N-representability conditions along a potential curve: starting from 6 electrons in 5 orbitals of the molecule CCCC(C)N

We compare three geometries.
A. The molecule C₅H₁₃N (SMILES CCCC(C)N, with its heavy atoms numbered from the left). Bond lengths in Å: C4–N 1.46; N–H18 1.02.
B. The molecule C₅H₁₃N, with its C4–N bond stretched from 1.46 to 2.00 Å. Bond lengths in Å: N–H18 1.02.
C. The molecule C₅H₁₃N, with its C4–N bond stretched from 1.46 to 3.40 Å. Bond lengths in Å: N–H18 1.01.

We keep 6 electrons in 5 atom-centred combinations of RHF/6-31G orbitals, and freeze the other 44. They are 1 = sp(N→H18), 2 = s(H18), 3 = sp(N), 4 = sp(C4→N), 5 = sp(N→C4). At C, 4 = p(C4→N) and 5 = p(N→C4).

H = Σ h_pq E_pq + ½ Σ (pq|rs)(E_pq E_rs − δ_qr E_ps), where E_pq = a_p†a_q + b_p†b_q, and a and b annihilate up and down electrons. Our bounds are for this finite model, defined by these rounded integrals, with h_pq = h_qp, (pq|rs) = (qp|rs) = (rs|pq) and all others zero. Repulsion integrals under 12 were replaced by their mean field. All energies are in millihartree. H leaves out the nuclear repulsion and the frozen electrons' energy, which change with the geometry, so only the gaps can be compared between geometries. Each integral is given at A/B/C.
h11 = −3556/−3413/−3267, h22 = −2345/−2283/−2196, h33 = −3190/−3085/−3052, h44 = −2336/−1836/−1134, h55 = −3496/−3152/−2795, h12 = −406/−412/−424, h13 = −97/−170/−179, h14 = −106/−18/2, h15 = −134/−99/−41, h23 = −72/−99/−127, h24 = −59/−35/−14, h25 = −121/−72/−26, h34 = −54/−43/−17, h35 = −103/−133/−77, h45 = −470/−141/−35
(11|11) = 931/932/927, (11|22) = 520/519/517, (11|33) = 651/643/637, (11|44) = 391/296/170, (11|55) = 743/687/638, (22|22) = 802/799/796, (22|33) = 375/370/359, (22|44) = 273/224/146, (22|55) = 398/387/377, (33|33) = 714/736/759, (33|44) = 369/287/178, (33|55) = 645/601/573, (44|44) = 791/674/579, (44|55) = 510/367/197, (55|55) = 917/755/612
(12|12) = 16/16/16, (13|13) = 59/57/55, (15|15) = 73/67/60, (35|35) = 59/56/68, (45|45) = 14/0/0
(11|13) = 32/38/49, (11|14) = 24/0/0, (11|15) = 28/19/16, (11|25) = 12/0/0, (11|35) = −15/0/0, (11|45) = −13/−19/−15, (22|12) = 32/32/34, (22|13) = 19/24/32, (22|14) = 15/0/0, (22|15) = 22/12/0, (22|23) = −29/−32/−40, (22|25) = −16/−20/−12, (22|35) = −18/−16/0, (33|12) = −17/−18/−23, (33|13) = 33/29/0, (33|14) = 14/0/0, (33|15) = −23/−26/−13, (33|23) = 21/26/33, (33|25) = 19/14/0, (33|34) = 19/0/0, (33|35) = 36/26/0, (33|45) = 0/−13/0, (44|13) = −18/0/0, (44|14) = −16/0/0, (44|15) = 21/18/0, (44|25) = 17/14/0, (44|34) = −28/0/0, (44|35) = 19/26/17, (44|45) = 17/0/−18, (55|12) = −26/−17/0, (55|13) = −19/0/12, (55|15) = 25/30/23, (55|23) = 15/15/15, (55|25) = 29/21/0, (55|35) = 33/40/26
(15|35) = 0/0/27

We want one set of conditions that bounds the energy E of the lowest singlet well at all three geometries. Which are needed where? The variational 2-RDM (two-electron reduced density matrix) lower bound, or bootstrap, is a semidefinite program. Its unknowns are the one- and two-body moments (expectation values), and it minimizes ⟨H⟩ under conditions that the true state meets. The moments that it finds, the minimizer, need not be those of any state. They can be taken real, and averaged over spin rotations. We start with the sum rules ⟨N⟩ = 6, ⟨E_pq N⟩ = 6⟨E_pq⟩ and ⟨S²⟩ = 0, and with ⟨O†O⟩ ≥ 0 for every O that removes two electrons (the P condition), adds two (Q) or moves one (G). At each step we try further conditions, going on to larger ones, up to a limit, if none gains much. We shortlist them by their results, and from that list keep the cheapest that lowers the largest gap at least half as much as the best.

For orbital 1, say, α1 = a1†a1, β1 = b1†b1, α1′ = 1 − α1, n1 = E11, m1 = 2 − n1, q1 = n1 − 1, S1 is its spin, and s1 projects on single occupation. Numbers are computed in floating point unless they are called proved. Proved bounds are rounded outwards. Unproved energies and gains can be off by 1 in their last digit, as we round them so that they add up. Working uses the printed numbers, an expectation value given without working uses the unrounded moments, and a 0 may be a small number rounded.

The upper bounds come from trial states. Their main configurations are given as the number of electrons in each orbital, with their weights rounded down.
At A, the lowest singlet eigenvector is at −12196.280, with 11211 32.4%, 20211 18.2%, 11202 16.4%, 20202 7.8%, 11220 7.6%, 02211 6.5%.
At B, the lowest singlet eigenvector is at −11004.423, with 11211 37.3%, 20211 21.6%, 11202 14.6%, 02211 7.2%, 20202 6.8%, 11220 4.2%.
At C, the lowest singlet eigenvector is at −10165.652, with 11211 49.3%, 20211 29.0%, 02211 9.3%, 11202 5.2%, 20202 2.4%, 02202 1.2%.

Step 1. P, Q and G leave gaps of 1.289, 1.902 and 2.166.

We look at A. We show a few of the moments, rounded, in units of 10⁻⁴. We mostly pick ones that differ a lot from the trial state's, or that a test below depends on.
moment | meaning | trial state | minimizer
S1·S2 | spin correlation of sp(N→H18) and s(H18) | −4247 | −4269
S1·S4 | spin correlation of sp(N→H18) and sp(C4→N) | −108 | −149
S1·S5 | spin correlation of sp(N→H18) and sp(N→C4) | 103 | 148
S2·S4 | spin correlation of s(H18) and sp(C4→N) | 100 | 144
S2·S5 | spin correlation of s(H18) and sp(N→C4) | −109 | −151
E13² | a pair from sp(N) to sp(N→H18) | −95 | −124
E53² | a pair from sp(N) to sp(N→C4) | −107 | −140
Against the trial state, the minimizer changes the terms of H that move no electrons by −2.22. Among the others, it saves most on moving a pair from sp(N) to sp(N→C4) (−0.20), then a pair from sp(N) to sp(N→H18) (−0.17), then an electron from sp(N) to sp(N→H18) (−0.06).

To find the numbered tests, we scan thousands of simple inequalities at the minimizer, and pick a few that it breaks, favouring short ones with a large estimated gain.

Erdahl's T2 condition is ⟨O†O + OO†⟩ ≥ 0 for any sum O of products of a creator followed by two annihilators. The three-body terms cancel.
(1) This tests the amplitude for moving an electron from s(H18) to sp(N→C4) with the T2 operators u = b1†a1a2, v = b4†a4a5 and w = b5†a2a5, writing (u,v) for ⟨u†v + vu†⟩.
(u,u) = ⟨α1β1′α2 + α1′β1α2′⟩ = ⟨β1 − α1β1 + α1α2 − β1α2⟩ = 5971 − 3124 + 7 − 2853 = 1
(v,v) = ⟨α4β4′α5 + α4′β4α5′⟩ = ⟨β4 − α4β4 + α4α5 − β4α5⟩ = 4290 − 1410 + 5 − 2881 = 4
(w,w) = ⟨α2α5β5′ + α2′α5′β5⟩ = ⟨β5 + α2α5 − α2β5 − α5β5⟩ = 5712 + 2329 − 2430 − 2833 = 2778
(u,v) = 0
(u,w) = ⟨a1†b5†b1a5⟩ = −99
(v,w) = ⟨−a4†b5†b4a2⟩ = 57
For O = 20u − 8v + w, (O,O) = 400(1) + 64(4) + 2778 − 320(0) + 40(−99) − 16(57) = −1438, which is impossible. The trial state gives 1016. Mixing in 1438/2454 ≈ 59% of the trial state would repair it, so alone it can close at most that much of the gap.

We look at B.
moment | meaning | trial state | minimizer
S1·S2 | spin correlation of sp(N→H18) and s(H18) | −4214 | −4244
S1·S5 | spin correlation of sp(N→H18) and sp(N→C4) | 145 | 210
S2·S4 | spin correlation of s(H18) and sp(C4→N) | 134 | 196
S4·S5 | spin correlation of sp(C4→N) and sp(N→C4) | −4957 | −4980
E13² | a pair from sp(N) to sp(N→H18) | −92 | −150
Against the trial state, the minimizer changes the terms of H that move no electrons by −2.66. Among the others, it saves most on moving a pair from sp(N) to sp(N→H18) (−0.33), then an electron from sp(N) to sp(N→C4) (−0.29), then a pair from sp(N) to sp(N→C4) (−0.19).

(2) This tests the amplitude for moving an electron from sp(N→H18) to sp(C4→N) with the T2 operators u = b5†a4a5, v = b2†a1a2 and w = b2†a2a4.
(u,u) = ⟨α4α5β5′ + α4′α5′β5⟩ = ⟨β5 + α4α5 − α4β5 − α5β5⟩ = 5865 + 21 − 3341 − 2543 = 2
(v,v) = ⟨α1α2β2′ + α1′α2′β2⟩ = ⟨β2 + α1α2 − α1β2 − α2β2⟩ = 3992 + 11 − 2840 − 1151 = 12
(w,w) = ⟨α2β2′α4 + α2′β2α4′⟩ = ⟨β2 − α2β2 + α2α4 − β2α4⟩ = 3992 − 1151 + 1641 − 1510 = 2972
(u,v) = 0
(u,w) = ⟨a2†b5†b2a5⟩ = 141
(v,w) = ⟨−a4†a1α2 + a4†a1β2⟩ = −76 + (−70) = −146
For O = 17u − 9v − w, (O,O) = 289(2) + 81(12) + 2972 − 306(0) − 34(141) + 18(−146) = −2900, which is impossible. The trial state gives 680.

We look at C.
moment | meaning | trial state | minimizer
s5 | p(N→C4) singly occupied | 8788 | 8776
S1·S5 | spin correlation of sp(N→H18) and p(N→C4) | 222 | 321
S2·S4 | spin correlation of s(H18) and p(C4→N) | 215 | 316
E54 | an electron from p(C4→N) to p(N→C4) | 5951 | 5948
E13² | a pair from sp(N) to sp(N→H18) | −77 | −136
Against the trial state, the minimizer changes the terms of H that move no electrons by −2.42. Among the others, it saves most on moving a pair from sp(N) to sp(N→H18) (−0.32), then an electron from p(C4→N) to p(N→C4) (−0.28), then an electron from sp(N) to sp(N→H18) (−0.27).

(3) This tests the spins and occupations of sp(N→H18), p(C4→N) and p(N→C4) with the T2 operators u = b5†a4a5, v = b1†a1a2 and w = b1†a1a4.
(u,u) = ⟨α4α5β5′ + α4′α5′β5⟩ = ⟨β5 + α4α5 − α4β5 − α5β5⟩ = 5380 + 55 − 4437 − 992 = 6
(v,v) = ⟨α1β1′α2 + α1′β1α2′⟩ = ⟨β1 − α1β1 + α1α2 − β1α2⟩ = 6080 − 3248 + 9 − 2828 = 13
(w,w) = ⟨α1β1′α4 + α1′β1α4′⟩ = ⟨β1 − α1β1 + α1α4 − β1α4⟩ = 6080 − 3248 + 2760 − 2990 = 2602
(u,v) = 0
(u,w) = ⟨a1†b5†b1a5⟩ = −214
(v,w) = ⟨a4†a2α1 − a4†a2β1⟩ = 58 − (−33) = 91
For O = 12u − 4v + w, (O,O) = 144(6) + 16(13) + 2602 − 96(0) + 24(−214) − 8(91) = −2190, which is impossible. The trial state gives 677. So alone it can close at most 2190/2867 ≈ 76% of the gap.

T1 is like T2, but for products of three annihilators. Three sets in braces give the orbitals for each of O's three factors. Doublet or quartet limits O to that spin. We can ask that a few orbitals have a positive reduced density matrix, with only the electron numbers and spins that the other orbitals can complete. Its higher moments are new unknowns, shared with any other condition on those orbitals.
A condition's cost is its number of Lagrange multipliers: one for an equation or inequality, and r(r + 1)/2 for each spin block with r rows, which makes 1000 for P, Q and G. Its gain is the rise in the bound when we add it and solve again.
To search for good orbitals for a type of condition, we estimate the gains of many choices at one geometry, solve with up to three of the most promising, and list the best at that geometry. Other candidates may just take the orbitals of a numbered test. In all we solve with 14 conditions, and list 9.
condition | cost | gain at A | gain at B | gain at C | largest gap
(1) alone | 1 | 0.063 | 0.015 | 0.000 | 2.166
(3) alone | 1 | 0.000 | 0.058 | 0.282 | 1.884
(1) with any coefficients | 6 | 0.090 | 0.041 | 0.000 | 2.166
(2) with any coefficients | 6 | 0.038 | 0.362 | 0.192 | 1.974
quartet T1 | 55 | 0.000 | 0.000 | 0.000 | 2.166
quartet T2 on {2,5}†{1,4,5}{2,4,5} | 78 | 0.516 | 0.647 | 0.528 | 1.638
density matrix of {1,2,5} | 91 | 0.614 | 0.873 | 0.778 | 1.388
T1 on {1,4}{2,4}{1,4,5} | 101 | 0.385 | 0.569 | 0.515 | 1.651
T1 on {2,5}{2,5}{1,3,4,5} | 111 | 0.296 | 0.492 | 0.460 | 1.706
We keep quartet T2 on {2,5}†{1,4,5}{2,4,5}, and the gaps become 0.773, 1.255 and 1.638.

Step 2. The largest gap is at C.
moment | meaning | trial state | minimizer
m3q4 | holes in sp(N) times excess electrons in p(C4→N) | 1 | 12
S1·S5 | spin correlation of sp(N→H18) and p(N→C4) | 222 | 255
S2·S4 | spin correlation of s(H18) and p(C4→N) | 215 | 249
E13 | an electron from sp(N) to sp(N→H18) | −113 | −107
E51E24 | electrons from sp(N→H18) to p(N→C4) and from p(C4→N) to s(H18) | −2916 | −3015

(4) This tests the amplitude for moving an electron from p(C4→N) to p(N→C4) with the T1 operators u = a3a4b4, v = a4b4a5 and w = a3a4b5.
(u,u) = ⟨α3α4β4 + α3′α4′β4′⟩ = ⟨α3′ − α3′α4 − α3′β4 + α4β4⟩ = 48 − 45 − 9 + 237 = 231
(v,v) = ⟨α4β4α5 + α4′β4′α5′⟩ = ⟨1 − α4 − β4 − α5 + α4β4 + α4α5 + β4α5⟩ = 10000 − 4668 − 4668 − 5383 + 237 + 58 + 4427 = 3
(w,w) = ⟨α3α4β5 + α3′α4′β5′⟩ = ⟨α3′ − α3′α4 − α3′β5 + α4β5⟩ = 48 − 45 − 39 + 4427 = 4391
(u,v) = ⟨−a5†a3 + a5†a3α4 + a5†a3β4⟩ = −314 + 313 + (−4) = −5
(u,w) = ⟨−b5†b4α3′ + b5†b4α4⟩ = −1 + 1015 = 1014
(v,w) = ⟨a5†b4†b5a3⟩ = −9
For O = 9u + 4v − 2w, (O,O) = 81(231) + 16(3) + 4(4391) + 72(−5) − 36(1014) − 16(−9) = −397, which is impossible. The trial state gives 467.

(5) This tests the amplitude for moving two electrons from sp(N→H18) and p(C4→N) to s(H18) and p(N→C4) with the T2 operators u = b2†a4b4, v = a1†a4a5 and w = b1†a4b5.
(u,u) = ⟨β2′α4β4 + β2α4′β4′⟩ = ⟨β2 − β2α4 − β2β4 + α4β4⟩ = 570
(v,v) = ⟨α1′α4α5 + α1α4′α5′⟩ = ⟨α1 − α1α4 − α1α5 + α4α5⟩ = 43
(w,w) = ⟨β1′α4β5 + β1α4′β5′⟩ = ⟨β1 − β1α4 − β1β5 + α4β5⟩ = 4221
(u,v) = ⟨a5†b2†b4a1⟩ = 47
(u,w) = ⟨−b2†b5†b4b1⟩ = −1555
(v,w) = ⟨a1†b5†b1a5⟩ = −170
For O = 8u + 3v + 3w, (O,O) = 64(570) + 9(43) + 9(4221) + 48(47) + 48(−1555) + 18(−170) = −588, which is impossible. The trial state gives 1164.

Braces limit O to some orbitals.
We solve with 20 conditions, and list 10.
condition | cost | gain at A | gain at B | gain at C | largest gap
(5) with any coefficients | 6 | 0.001 | 0.003 | 0.015 | 1.623
density matrix of {1,2} | 15 | 0.000 | 0.000 | 0.000 | 1.638
T2 on {1,2}†{4}{4,5} | 24 | 0.007 | 0.010 | 0.055 | 1.583
T1 on {3,4,5} | 37 | 0.018 | 0.002 | 0.093 | 1.545
quartet T1 | 55 | 0.000 | 0.000 | 0.000 | 1.638
(4) for every choice of orbitals | 60 | 0.000 | 0.000 | 0.029 | 1.609
density matrix of {1,2,5} | 91 | 0.230 | 0.298 | 0.309 | 1.329
T1 on {1,2,3,5} | 220 | 0.057 | 0.188 | 0.305 | 1.333
T2 on {3,4,5}†{1,2}{2,3} | 276 | 0.065 | 0.039 | 0.222 | 1.416
T1 on {4,5}{2,4,5}{1,3,4,5} | 281 | 0.096 | 0.264 | 0.526 | 1.112
We keep the density matrix of {1,2,5}, and the gaps become 0.543, 0.957 and 1.329.

Step 3. The largest gap is at C.
moment | meaning | trial state | minimizer
m3 | holes in sp(N) | 65 | 92
q5 | excess electrons in p(N→C4) | 752 | 777
q1q4 | excess electrons in sp(N→H18) times excess electrons in p(C4→N) | −38 | 2
E23 | an electron from sp(N) to s(H18) | 121 | 154
E13E54 | electrons from sp(N) to sp(N→H18) and from p(C4→N) to p(N→C4) | 56 | 153

(6) This tests the amplitude for moving an electron from sp(N) to s(H18) with the T2 operators u = b4†a1a2, v = b4†a1a3 and w = b5†a2a3.
(u,u) = ⟨α1α2β4′ + α1′α2′β4⟩ = ⟨β4 + α1α2 − α1β4 − α2β4⟩ = 4667 + 12 − 2959 − 1717 = 3
(v,v) = ⟨α1α3β4′ + α1′α3′β4⟩ = ⟨α1 − α1α3′ − α1β4 + α3′β4⟩ = 6081 − 29 − 2959 + 7 = 3100
(w,w) = ⟨α2α3β5′ + α2′α3′β5⟩ = ⟨α2 − α2α3′ − α2β5 + α3′β5⟩ = 3909 − 25 − 2219 + 40 = 1705
(u,v) = ⟨a2†a3α1 − a2†a3β4⟩ = 89 − 9 = 80
(u,w) = ⟨a1†b5†b4a3⟩ = 29
(v,w) = ⟨−a1†b5†b4a2⟩ = −1275
For O = 20u − v − w, (O,O) = 400(3) + 3100 + 1705 − 40(80) − 40(29) + 2(−1275) = −905, which is impossible. The trial state gives 1790.

(7) X = q4 + q5, the electrons in p(C4→N) and p(N→C4) less 2, takes integer values, so X² ≥ X.
⟨X⟩ = ⟨q4 + q5⟩ = 112
⟨X²⟩ = ⟨2 − s4 − s5 + 2 q4q5⟩ = 107
⟨½X(X − 1)⟩ = ½(107) − ½(112) = −2.5, which is impossible. The trial state gives 3.9.

We solve with 24 conditions, and list 12.
condition | cost | gain at A | gain at B | gain at C | largest gap
(6) with any coefficients | 6 | 0.000 | 0.000 | 0.031 | 1.298
(7) for every choice of orbitals | 10 | 0.000 | 0.000 | 0.011 | 1.318
density matrix of {4,5} | 15 | 0.000 | 0.000 | 0.011 | 1.318
T1 on {3,4,5} | 37 | 0.001 | 0.006 | 0.109 | 1.220
quartet T1 | 55 | 0.000 | 0.000 | 0.000 | 1.329
quartet T2 on {1,2,3,5}†{2,5}{4,5} | 78 | 0.028 | 0.033 | 0.112 | 1.217
T1 on {1,2}{1,4,5}{2,4,5} | 181 | 0.056 | 0.092 | 0.190 | 1.139
T1 on {1,2,3,5} | 220 | 0.011 | 0.065 | 0.262 | 1.067
T1 on {2,4}{2,4,5}{1,2,3,4} | 281 | 0.068 | 0.083 | 0.325 | 1.004
density matrix of {1,2,3,5} | 475 | 0.363 | 0.556 | 0.837 | 0.492
T1 on {2,5}{1,2,3,4}{1,3,4,5} | 573 | 0.267 | 0.411 | 0.810 | 0.546
T2 on {1,2,3,5}†{4,5}{1,4,5} | 606 | 0.050 | 0.168 | 0.397 | 0.932
We keep the density matrix of {1,2,3,5}, and the gaps become 0.180, 0.401 and 0.492.

Step 4. The largest gap is at C.
moment | meaning | trial state | minimizer
q1q5 | excess electrons in sp(N→H18) times excess electrons in p(N→C4) | 32 | 4
q2q4 | excess electrons in s(H18) times excess electrons in p(C4→N) | 33 | 5
E54 | an electron from p(C4→N) to p(N→C4) | 5951 | 5969
E21E54 | electrons from sp(N→H18) to s(H18) and from p(C4→N) to p(N→C4) | 6105 | 6276
E51E24 | electrons from sp(N→H18) to p(N→C4) and from p(C4→N) to s(H18) | −2916 | −3006

(8) This tests the amplitude for moving two electrons from sp(N→H18) and p(C4→N) to s(H18) and p(N→C4) with the T1 operators u = a1a4b4, v = a2b4a5 and w = a2a5b5.
(u,u) = ⟨α1α4β4 + α1′α4′β4′⟩ = ⟨1 − α1 − α4 − β4 + α1α4 + α1β4 + α4β4⟩ = 563
(v,v) = ⟨α2β4α5 + α2′β4′α5′⟩ = ⟨1 − α2 − β4 − α5 + α2β4 + α2α5 + β4α5⟩ = 4248
(w,w) = ⟨α2α5β5 + α2′α5′β5′⟩ = ⟨1 − α2 − α5 − β5 + α2α5 + α2β5 + α5β5⟩ = 590
(u,v) = ⟨−a2†a5†a4a1⟩ = −1547
(u,w) = 0
(v,w) = ⟨b5†b4 − b5†b4α2 − b5†b4α5⟩ = −134
For O = 11u + 4v + w, (O,O) = 121(563) + 16(4248) + 590 + 88(−1547) + 22(0) + 8(−134) = −527, which is impossible. The trial state gives 1244.

We solve with 11 conditions, and list 7.
condition | cost | gain at A | gain at B | gain at C | largest gap
quartet T1 | 55 | 0.000 | 0.000 | 0.000 | 0.492
T1 on {4,5}{4,5}{1,2,5} | 58 | 0.022 | 0.063 | 0.185 | 0.338
(8) for every choice of orbitals | 120 | 0.000 | 0.000 | 0.011 | 0.481
T1 on {1,2,4,5} | 220 | 0.070 | 0.117 | 0.227 | 0.284
density matrices of {1,2,4}, {1,4,5} and {2,4,5} | 273 | 0.082 | 0.215 | 0.385 | 0.186
T1 on {4,5}{2,4,5}{1,2,3,5} | 328 | 0.082 | 0.185 | 0.282 | 0.216
density matrix of {1,2,4,5} | 475 | 0.161 | 0.358 | 0.462 | 0.043
We keep the density matrices of {1,2,4}, {1,4,5} and {2,4,5}, and the gaps become 0.098, 0.186 and 0.107.

T2′ extends T2 by letting each of its two squares add its own single annihilators, on any of the same orbitals, to O.
The non-parallelity error, the largest gap less the smallest, has gone from 0.877 to 0.088. For comparison, P, Q and G would leave 0.179, 0.295 and 0.375 with all of T1 at a cost of 875, or 0.004, 0.014 and 0.029 with all of T2′ at a cost of 10455.

For the conditions that we kept, the Lagrange multipliers write H as a constant plus terms with nonnegative expectation values (a sum-of-squares certificate, too long to print). Rounding them and the trial states, checking in exact arithmetic and rounding the result outwards proves −12196.378 ≤ E(A) ≤ −12196.279, −11004.610 ≤ E(B) ≤ −11004.422 and −10165.760 ≤ E(C) ≤ −10165.651.
Evaluating the certificate in the trial state shows where the remaining gap at B is, rounded so as to add up: 0.010 in P, 0.024 in Q, 0.066 in G, 0.001 in quartet T2 on {2,5}†{1,4,5}{2,4,5}, 0.003 in the density matrix of {1,2,5}, 0.012 in the density matrix of {1,2,3,5} and 0.070 in the density matrices of {1,2,4}, {1,4,5} and {2,4,5}.